Bazley against Temple for masses 2, 1 and 50 and charges −1, −1 and 4

In the 3D continuum (ħ = 1), three particles with masses 2, 1 and 50 and charges −1, −1 and 4 have
H = p₁²/4 + p₂²/2 + p₃²/100 + 1/r₁₂ − 4/r₁₃ − 4/r₂₃.
E is the bottom of the spectrum at zero total momentum.

Final and intermediate bounds are rounded outwards (lower ones down, upper ones up), with the masses around a fixed centre rounded up. Gaps come from the printed bounds.

1. Bazley's projection. Since p₃² = (p₁ + p₂)² = p₁²/2 − p₂² + 2((1/2)p₁ + p₂)², the kinetic energy is at least that of masses 1.97 and 1.03 around a fixed centre. Without 1/r₁₂ the ground state is exp(−7.88r₁₃ − 4.12r₂₃), at −15.76 − 8.24 = −24, and the next level is 6.18 higher. That alone gives E ≥ −24. The bare ground state has ⟨r₁₂⟩ = 3/15.76 + 3/8.24 − (3·7.88² + 7·7.88·4.12 + 3·4.12²)/(2·12³) ≤ 0.4201, so by Cauchy–Schwarz 1/r₁₂ is at least 1/0.4201 times its projector. That lifts this one state and leaves the next level where it is.
E ≥ −24 + min(1/0.4201, 6.18) ≥ −21.620. It also shows that H's second level is at least −17.82.

2. Unscreened exponents. For ψ = exp(−7.69r₁₃ − 3.92r₂₃),
Hψ/ψ = −23.21225 − 0.0012/r₁₃ − 0.0016/r₂₃ + 1/r₁₂ − 0.602896·cos θ, with θ the angle at 3.
1/r₁₃ has mean and standard deviation 7.69, and 1/r₂₃ has 3.92; cos θ has mean 0 and variance 1/3. These are independent. Particle 2's cloud has the potential 1/r − (3.92 + 1/r)e^(−7.84r), and ⟨1/r₁₂²⟩ = ∫k dk/((1 + k²/236.5444)(1 + k²/61.4656))².
⟨1/r₁₂⟩ = 7.69·3.92·(7.69² + 3·7.69·3.92 + 3.92²)/11.61³ ≈ 3.177120
⟨1/r₁₂²⟩ = 2·30.1448²·74.5025/43.7697² − 8·30.1448⁴·ln(7.69/3.92)/43.7697³ ≈ 17.59245, so Var(1/r₁₂) ≈ 7.4984
⟨1/(r₁₂r₁₃)⟩ = 7.69²·3.92·15.53/11.61² ≈ 26.70827, so their covariance is about 2.2762
⟨1/(r₁₂r₂₃)⟩ = 3.92²·7.69·19.3/11.61² ≈ 16.91965, so their covariance is about 4.4653
⟨cos θ/r₁₂⟩ = 30.1448²/11.61³ ≈ 0.58067
H's mean is −23.21225 − 0.0012·7.69 − 0.0016·3.92 + 3.177120, between −20.051 and −20.050, so E ≤ −20.050. Its variance, about (0.0012·7.69)² + (0.0016·3.92)² + 0.602896²/3 + 7.4984 − 0.0024·2.2762 − 0.0032·4.4653 − 1.205792·0.58067, is at most 6.900.
Temple's inequality, mean − variance/(second level − mean), gives E ≥ −20.051 − 6.900/(20.050 − 17.82) ≥ −23.146.

3. Screened exponents. For ψ = exp(−7.5r₁₃ − 3.3r₂₃),
Hψ/ψ = −20.1789 − 0.1/r₁₃ − 0.634/r₂₃ + 1/r₁₂ − 0.495·cos θ.
1/r₁₃ has mean and standard deviation 7.5, and 1/r₂₃ has 3.3.
⟨1/r₁₂⟩ = 7.5·3.3·(7.5² + 3·7.5·3.3 + 3.3²)/10.8³ ≈ 2.77794
⟨1/r₁₂²⟩ = 2·24.75²·67.14/45.36² − 8·24.75⁴·ln(7.5/3.3)/45.36³ ≈ 13.5714, so Var(1/r₁₂) ≈ 5.8544
⟨1/(r₁₂r₁₃)⟩ = 7.5²·3.3·14.1/10.8² ≈ 22.4392, so their covariance is about 1.6047
⟨1/(r₁₂r₂₃)⟩ = 3.3²·7.5·18.3/10.8² ≈ 12.8142, so their covariance is about 3.6470
⟨cos θ/r₁₂⟩ = 24.75²/10.8³ ≈ 0.48627
H's mean is −20.1789 − 0.1·7.5 − 0.634·3.3 + 2.77794, between −20.244 and −20.243, so E ≤ −20.243. Its variance, about (0.1·7.5)² + (0.634·3.3)² + 0.495²/3 + 5.8544 − 0.2·1.6047 − 1.268·3.6470 − 0.99·0.48627, is at most 5.450.
Temple's inequality gives E ≥ −20.244 − 5.450/(20.243 − 17.82) ≥ −22.494.

4. Retuned exponents, aimed at Temple's bound. For ψ = exp(−7.63r₁₃ − 3.5r₂₃),
Hψ/ψ = −21.383894 − 0.0324/r₁₃ − 0.43/r₂₃ + 1/r₁₂ − 0.5341·cos θ.
1/r₁₃ has mean and standard deviation 7.63, and 1/r₂₃ has 3.5.
⟨1/r₁₂⟩ = 7.63·3.5·(7.63² + 3·7.63·3.5 + 3.5²)/11.13³ ≈ 2.91662
⟨1/r₁₂²⟩ = 2·26.705²·70.4669/45.9669² − 8·26.705⁴·ln(7.63/3.5)/45.9669³ ≈ 14.9205, so Var(1/r₁₂) ≈ 6.4138
⟨1/(r₁₂r₁₃)⟩ = 7.63²·3.5·14.63/11.13² ≈ 24.0642, so their covariance is about 1.8104
⟨1/(r₁₂r₂₃)⟩ = 3.5²·7.63·18.76/11.13² ≈ 14.1548, so their covariance is about 3.9466
⟨cos θ/r₁₂⟩ = 26.705²/11.13³ ≈ 0.51725
H's mean is −21.383894 − 0.0324·7.63 − 0.43·3.5 + 2.91662, between −20.220 and −20.219, so E ≤ −20.219. Its variance, about (0.0324·7.63)² + (0.43·3.5)² + 0.5341²/3 + 6.4138 − 0.0648·1.8104 − 0.86·3.9466 − 1.0682·0.51725, is at most 4.772.
Temple's inequality gives E ≥ −20.220 − 4.772/(20.219 − 17.82) ≥ −22.210.

Result: −21.620 ≤ E ≤ −20.243. Relative to the trial state's total binding, 20.243, the gaps are 18.6% (no repulsion), 6.8% (Bazley), 14.3% (Temple, unscreened exponents), 11.1% (Temple, screened exponents) and 9.7% (Temple, retuned exponents). A large basis gives −20.283 (uncertified), 1.337 above the lower bound and 0.04 below the upper. By Eckart's inequality, the ground state's weight in exp(−7.5r₁₃ − 3.3r₂₃) is at least (20.243 − 17.82)/(21.620 − 17.82) ≥ 0.63.

Second case. Three particles with masses 2, 1 and 50 and charges −1/2, −1 and 4 have
H = p₁²/4 + p₂²/2 + p₃²/100 + 1/(2r₁₂) − 2/r₁₃ − 4/r₂₃.

1. Bazley's projection. Dropping p₃²/100 leaves the masses 2 and 1 around a fixed centre. Without 1/(2r₁₂) the ground state is exp(−4r₁₃ − 4r₂₃), at −4 − 8 = −12, and the next level is 3 higher. That alone gives E ≥ −12. The bare ground state has ⟨r₁₂⟩ = 35/(16·4) = 35/64, so by Cauchy–Schwarz 1/(2r₁₂) is at least (1/2)/(35/64) times its projector.
E ≥ −12 + min((1/2)/(35/64), 3) = −388/35 ≥ −11.086. It also shows that H's second level is at least −9.

2. Unscreened exponents. For ψ = exp(−3.85r₁₃ − 3.92r₂₃),
Hψ/ψ = −11.690714 + 0.002/r₁₃ − 0.0016/r₂₃ + 1/(2r₁₂) − 0.30184·cos θ, with θ the angle at 3.
1/r₁₃ has mean and standard deviation 3.85, and 1/r₂₃ has 3.92; cos θ has mean 0 and variance 1/3. These are independent. Particle 2's cloud has the potential 1/r − (3.92 + 1/r)e^(−7.84r), and ⟨1/r₁₂²⟩ = ∫k dk/((1 + k²/59.29)(1 + k²/61.4656))².
⟨1/r₁₂⟩ = 3.85·3.92·(3.85² + 3·3.85·3.92 + 3.92²)/7.77³ ≈ 2.427889
⟨1/r₁₂²⟩ = 2·15.092²·30.1889/0.5439² − 8·15.092⁴·ln(3.92/3.85)/0.5439³ ≈ 10.06035, so Var(1/r₁₂) ≈ 4.1657
⟨1/(r₁₂r₁₃)⟩ = 3.85²·3.92·11.69/7.77² ≈ 11.25071, so their covariance is about 1.9033
⟨1/(r₁₂r₂₃)⟩ = 3.92²·3.85·11.62/7.77² ≈ 11.38668, so their covariance is about 1.8694
⟨cos θ/r₁₂⟩ = 15.092²/7.77³ ≈ 0.48555
H's mean is −11.690714 + 0.002·3.85 − 0.0016·3.92 + (1/2)·2.427889, between −10.476 and −10.475, so E ≤ −10.475. Its variance, about (0.002·3.85)² + (0.0016·3.92)² + 0.30184²/3 + (1/4)·4.1657 + 0.002·1.9033 − 0.0016·1.8694 − 0.30184·0.48555, is at most 0.9262.
Temple's inequality, mean − variance/(second level − mean), gives E ≥ −10.476 − 0.9262/(10.475 − 9) ≥ −11.104.

3. Screened exponents. For ψ = exp(−3.5r₁₃ − 3.8r₂₃),
Hψ/ψ = −10.5494 − 0.18/r₁₃ − 0.124/r₂₃ + 1/(2r₁₂) − 0.266·cos θ.
1/r₁₃ has mean and standard deviation 3.5, and 1/r₂₃ has 3.8.
⟨1/r₁₂⟩ = 3.5·3.8·(3.5² + 3·3.5·3.8 + 3.8²)/7.3³ ≈ 2.27663
⟨1/r₁₂²⟩ = 2·13.3²·26.69/2.19² − 8·13.3⁴·ln(3.8/3.5)/2.19³ ≈ 8.84870, so Var(1/r₁₂) ≈ 3.6657
⟨1/(r₁₂r₁₃)⟩ = 3.5²·3.8·11.1/7.3² ≈ 9.69610, so their covariance is about 1.7279
⟨1/(r₁₂r₂₃)⟩ = 3.8²·3.5·10.8/7.3² ≈ 10.2427, so their covariance is about 1.5915
⟨cos θ/r₁₂⟩ = 13.3²/7.3³ ≈ 0.45471
H's mean is −10.5494 − 0.18·3.5 − 0.124·3.8 + (1/2)·2.27663, between −10.513 and −10.512, so E ≤ −10.512. Its variance, about (0.18·3.5)² + (0.124·3.8)² + 0.266²/3 + (1/4)·3.6657 − 0.18·1.7279 − 0.124·1.5915 − 0.266·0.45471, is at most 0.9297.
Temple's inequality gives E ≥ −10.513 − 0.9297/(10.512 − 9) ≥ −11.128.

4. Retuned exponents, aimed at Temple's bound. For ψ = exp(−3.7r₁₃ − 3.86r₂₃),
Hψ/ψ = −11.158196 − 0.076/r₁₃ − 0.0628/r₂₃ + 1/(2r₁₂) − 0.28564·cos θ.
1/r₁₃ has mean and standard deviation 3.7, and 1/r₂₃ has 3.86.
⟨1/r₁₂⟩ = 3.7·3.86·(3.7² + 3·3.7·3.86 + 3.86²)/7.56³ ≈ 2.36123
⟨1/r₁₂²⟩ = 2·14.282²·28.5896/1.2096² − 8·14.282⁴·ln(3.86/3.7)/1.2096³ ≈ 9.51622, so Var(1/r₁₂) ≈ 3.9408
⟨1/(r₁₂r₁₃)⟩ = 3.7²·3.86·11.42/7.56² ≈ 10.5588, so their covariance is about 1.8222
⟨1/(r₁₂r₂₃)⟩ = 3.86²·3.7·11.26/7.56² ≈ 10.8610, so their covariance is about 1.7467
⟨cos θ/r₁₂⟩ = 14.282²/7.56³ ≈ 0.47208
H's mean is −11.158196 − 0.076·3.7 − 0.0628·3.86 + (1/2)·2.36123, between −10.502 and −10.501, so E ≤ −10.501. Its variance, about (0.076·3.7)² + (0.0628·3.86)² + 0.28564²/3 + (1/4)·3.9408 − 0.076·1.8222 − 0.0628·1.7467 − 0.28564·0.47208, is at most 0.7673.
Temple's inequality gives E ≥ −10.502 − 0.7673/(10.501 − 9) ≥ −11.014.

Result: −11.014 ≤ E ≤ −10.512. Relative to the trial state's total binding, 10.512, the gaps are 14.2% (no repulsion), 5.5% (Bazley), 5.6% (Temple, unscreened exponents), 5.9% (Temple, screened exponents) and 4.8% (Temple, retuned exponents). A large basis gives −10.528 (uncertified). By Eckart's inequality, the ground state's weight in exp(−3.5r₁₃ − 3.8r₂₃) is at least (10.512 − 9)/(11.014 − 9) ≥ 0.75.